Choosing moments to bound the energy of a six-dot piece of the triangular lattice in the extended Hubbard model

The dots, with one orbital each, lie on a triangular grid:

   1   2   3
 4       5   6

The seven nearest-neighbour bonds are 1–2–3, 5–6, 1–4, 2–5, 3–5 and 3–6. The Hamiltonian is H = −t Σ hᵢⱼ + U Σ nᵢ↑nᵢ↓ + Σ Vᵢⱼnᵢnⱼ, where hᵢⱼ = Σσ (c†ᵢσ cⱼσ + h.c.) hops along a bond. Here t = −1 and U = 8, so energies are in units of |t|. The last sum has each pair of dots once. At r spacings apart, Vᵢⱼ is 2/r rounded to 0.01.

E₀ is the lowest energy of this finite lattice model with five electrons. Which of 10 families of constraints raise a lower bound on it most?

Bounds are rounded outwards (lower ones down, upper ones up), and in the table of candidates, shares between 1.5% and 2% are rounded down. Unless stated otherwise, gaps and percentages come from the printed numbers.

The one-electron levels are −1.866, −1 (twice), 0, 1.211 and 2.655, so five free electrons leave an open shell, with three in the two orbitals at −1, at a total of −6.73. With the interaction, the best determinant found gives E₀ ≤ 10.4430, and a Lanczos vector of spin 1/2 over 300 determinants gives E₀ ≤ 9.9879. Their difference, 0.4551, serves as the correlation energy.

A ground state chosen with total Sᶻ = ½ makes the matrix ⟨A†B⟩ positive semidefinite for A, B in any list of operators, and has ⟨A†(Σnᵢ − 5)⟩ = ⟨A†(Sᶻ − ½)⟩ = 0, so the least ⟨H⟩ under these conditions is a lower bound. The first list has 1, cᵢσ, nᵢ, nᵢ↑nᵢ↓, cᵢ↑cᵢ↓, the spins Sᵢ and their adjoints. Operators that lead to an impossible sector are set to annihilate the state. There are 213 unknown moments, and the bound is 6.8692. No state has the optimal moments found. They make dot 4 empty, single and double with probabilities p₀ = 0.018, p₁ = 0.982 and p₂ = 0.000, for which Cauchy–Schwarz limits |⟨h₁₄⟩| to √(8p₁)(√p₀ + √p₂) = 0.38, yet they have 1.79.

At dot 2 the equations of motion are
  [c₂↑, H] = c₁↑ + c₃↑ + c₅↑ + 8n₂↓c₂↑ + φc₂↑,
  [n₂↓c₂↑, H] = 8n₂↓c₂↑ + φn₂↓c₂↑ + (n₂↓c₁↑ − S⁻₂c₁↓ + c†₁↓c₂↑c₂↓) + (n₂↓c₃↑ − S⁻₂c₃↓ + c†₃↓c₂↑c₂↓) + (n₂↓c₅↑ − S⁻₂c₅↓ + c†₅↓c₂↑c₂↓),
where φ = 2n₁ + 2n₃ + 2n₅ + 1.15n₄ + … is the potential of the other dots.
They suggest some of these 10 candidates, each taken together with adjoints, spin-rotated images and i ↔ j:
- Hubbard operators: nᵢ↓cᵢ↑ on the 6 dots
- bond hops: c†ᵢσ cⱼσ′ on the 7 bonds
- spin-dressed electrons: Sᶻᵢcⱼ↑ + S⁻ᵢcⱼ↓ on the 7 bonds
- pair-dressed holes: c†ⱼ↓cᵢ↑cᵢ↓ on the 7 bonds
- spin twists: Sᵢ×Sⱼ on the 7 bonds
- spin-dressed Hubbard operators: Sᶻᵢ(nⱼ↓ − ½)cⱼ↑ + S⁻ᵢ(nⱼ↑ − ½)cⱼ↓ on the 7 bonds
- distant spin dressings: Sᶻᵢcₖ↑ + S⁻ᵢcₖ↓ on the 4 pairs i, k two bonds apart
- distant charge dressings: nᵢcₖ↑ on the 4 pairs i, k two bonds apart
- two-site density matrices: ρ ⪰ 0 on the 7 bonds
- three-site density matrices: ρ ⪰ 0 on the 7 connected triples

Each round tries every candidate left. The table gives the share of the remaining gap that it closes, and the best is kept. A row ends when its family is kept. We stop after six rounds. Figures for sets whose bounds aren't printed use unrounded values.

candidate | round 1 | round 2 | round 3 | round 4 | round 5 | round 6
Hubbard operators | 63% | 38% | 10% | 10%
bond hops | 81% | 46%
spin-dressed electrons | 0.1% | 38% | 12% | 8% | 28%
pair-dressed holes | 44% | 14% | 1% | 1.8% | 5% | 14%
spin twists | <0.1% | 0.3% | 18%
spin-dressed Hubbard operators | 0.3% | 17% | 0.1% | 0% | 6% | 42%
distant spin dressings | <0.1% | 6% | 0% | 0% | 5% | 17%
distant charge dressings | 7% | 1% | 0% | 0% | 9% | 12%
two-site density matrices | 59% | 0% | 0% | 0% | 0% | 0%
three-site density matrices | 92%

round | added | moments | largest block | seconds for the kept set | E₀ ≥ | gap/correlation energy
1 | three-site density matrices | 1434 | 17 | 3.8 | 9.7243 | 58%
2 | bond hops | 1644 | 45 | 4.2 | 9.8447 | 31%
3 | spin twists | 1756 | 52 | 3.7 | 9.8702 | 26%
4 | Hubbard operators | 1780 | 52 | 4.4 | 9.8825 | 23%
5 | spin-dressed electrons | 1956 | 52 | 3.8 | 9.9115 | 17%
6 | spin-dressed Hubbard operators | 2292 | 52 | 7.1 | 9.9433 | 9.8%

The spin-dressed electrons work together with the three-site density matrices: they raise the bound by 0.003 in round 1, but by 0.101 in round 2. Once the three-site density matrices are in, the gain from bond hops falls from 2.513 to 0.1204. Leaving one family out of the final set multiplies its gap by 3.7 (three-site density matrices), 1.20 (bond hops), 1.02 (spin twists), 1.79 (Hubbard operators), 2.2 (spin-dressed electrons) and 1.71 (spin-dressed Hubbard operators).

Here are some uncertified moments of the optima found, beside the trial state's.

moment | round 1 | round 2 | round 6 | trial state
⟨n₁⟩ | 0.888 | 0.905 | 0.918 | 0.925
⟨n₂⟩ | 0.625 | 0.624 | 0.603 | 0.587
⟨n₃⟩ | 0.821 | 0.808 | 0.806 | 0.806
⟨n₄⟩ | 0.989 | 0.996 | 1.002 | 1.005
⟨n₅⟩ | 0.763 | 0.751 | 0.743 | 0.744
⟨n₁↑n₁↓⟩ | 0.043 | 0.042 | 0.041 | 0.040
⟨n₂↑n₂↓⟩ | 0.026 | 0.022 | 0.020 | 0.017
⟨n₃↑n₃↓⟩ | 0.022 | 0.021 | 0.023 | 0.023
⟨n₄↑n₄↓⟩ | 0.039 | 0.040 | 0.046 | 0.047
⟨n₅↑n₅↓⟩ | 0.018 | 0.017 | 0.019 | 0.019
⟨h₁₂⟩ | −0.881 | −0.814 | −0.690 | −0.615
⟨h₁₄⟩ | −0.941 | −0.931 | −1.017 | −1.047
⟨h₂₃⟩ | −0.739 | −0.704 | −0.675 | −0.664
⟨h₂₅⟩ | −0.793 | −0.750 | −0.739 | −0.734
⟨h₃₅⟩ | −0.426 | −0.439 | −0.448 | −0.446
⟨S₁·S₂⟩ | −0.228 | −0.216 | −0.143 | −0.110
⟨S₁·S₄⟩ | −0.470 | −0.481 | −0.553 | −0.589
⟨S₂·S₃⟩ | −0.043 | −0.029 | −0.005 | 0.0002
⟨S₂·S₅⟩ | −0.046 | −0.035 | −0.016 | −0.013

The mean occupations per one-electron orbital, each rounded on its own, are:

level | round 1 | round 2 | round 6 | trial state
−1.866 | 1.809 | 1.729 | 1.646 | 1.616
−1.000 | 1.185 | 1.189 | 1.215 | 1.224
0.000 | 0.401 | 0.466 | 0.492 | 0.485
1.211 | 0.365 | 0.327 | 0.334 | 0.349
2.655 | 0.055 | 0.100 | 0.097 | 0.101

With the multipliers checked in interval arithmetic, the families kept give 9.9433 ≤ E₀ ≤ 9.9879. For other values of U, here is the bracket with the first list and Hubbard operators, and the share of it that one more family closes.

U | 1 | 2 | 4 | 16
E₀ ≤ | 5.943 | 7.139 | 8.683 | 10.687
E₀ ≥ | 4.890 | 6.343 | 7.882 | 9.288
bond hops | 80% | 89% | 74% | 42%
spin-dressed electrons | 14% | 11% | 22% | 62%
pair-dressed holes | 22% | 17% | 17% | 8%
spin twists | 0% | 0% | 0% | 0%
spin-dressed Hubbard operators | 4% | 4% | 8% | 43%
distant spin dressings | 3% | 3% | 9% | 10%
distant charge dressings | 53% | 66% | 48% | 14%
two-site density matrices | 51% | 42% | 36% | 71%
three-site density matrices | 84% | 82% | 82% | 88%